Onsager's bound for 57 line charges in an anisotropic harmonic trap

57 classical line charges (or point vortices) move in a plane: 30 of kind A (charge q = 1), 15 of kind B (charge q = 2) and 12 of kind C (charge q = 8). A pair at distance r has the energy −qq′ ln r, and the trap gives each particle q(x² + 6y²)/2. Enclose the lowest energy E₀.

Bounds are rounded outwards (lower ones down, upper ones up). Gaps come from the printed bounds, and shares of the gap are rounded so that they add up.

Onsager's idea is to smear each charge over a disc of radius a. By Newton's theorem that can only lower the repulsions, and it adds the self-energy q²(1/8 − ½ ln a). The result is a charged fluid, whose energy is convex in its density, so it can't lie below the fluid's equilibrium.

The fluid. A uniform ellipse with charge Q = 156 and semi-axes X, Y has the inner field 2Q(x/X, y/Y)/(X + Y). To cancel the trap it needs X(X + Y) = 312 and Y(X + Y) = 52. So (X + Y)² = 364, X = 16.3532 and Y = 2.7255. Its energy is Q²[3/8 − ½ ln((X + Y)/2)] = 24336[3/8 − ¼ ln(91)] = −18318.07.

Smearing also raises a particle's trap energy by (7/8)qa². The two costs are least at a² = (2/7)q, when the disc has the fluid's density, and then total q²(3/8 − ½ ln a). The table uses the unrounded a.
kind | a | cost each | cost in all
A | 0.5345 | 0.68819 | 20.65
B | 0.7559 | 2.05962 | 30.89
C | 1.5119 | 10.77314 | 129.28
Subtracting 180.82 gives E₀ ≥ −18498.89.

The best of 300 numerical descents gives −18498.89 ≤ E₀ ≤ −18496.56. Smearing adds 61.29 to each of its second moments Σqx², which the table compares with the fluid's.
axis | fluid's edge | farthest particle | fluid's moment | crystal's | smeared crystal's
x | 16.35 | 14.41 | 10430 | 10360 | 10421
y | 2.73 | 2.40 | 289.7 | 229.8 | 291.1

Overlapping discs account for 6.3% of the gap (uncertified, from unrounded values): 17 AA pairs within 1.07, the closest at 0.87 (0.7%); 18 AB pairs within 1.29, the closest at 1.11 (0.4%); 34 AC pairs within 2.05, the closest at 1.81 (2.2%); 6 BB pairs within 1.51, the closest at 1.30 (0.4%); 16 BC pairs within 2.27, the closest at 2.01 (1.7%) and 6 CC pairs within 3.02, the closest at 2.79 (0.9%). The rest is the smeared crystal's energy above the fluid's. Relative to Σq² = 858, the gap is 0.27%. Other shapes, each at its best size, do no better:
smearing | lower bound | gap
hollow rings | −18540.4 | 5.1%
Gaussian clouds | −18515.5 | 2.2%
discs of one radius, 1.254 | −18542.9 | 5.4%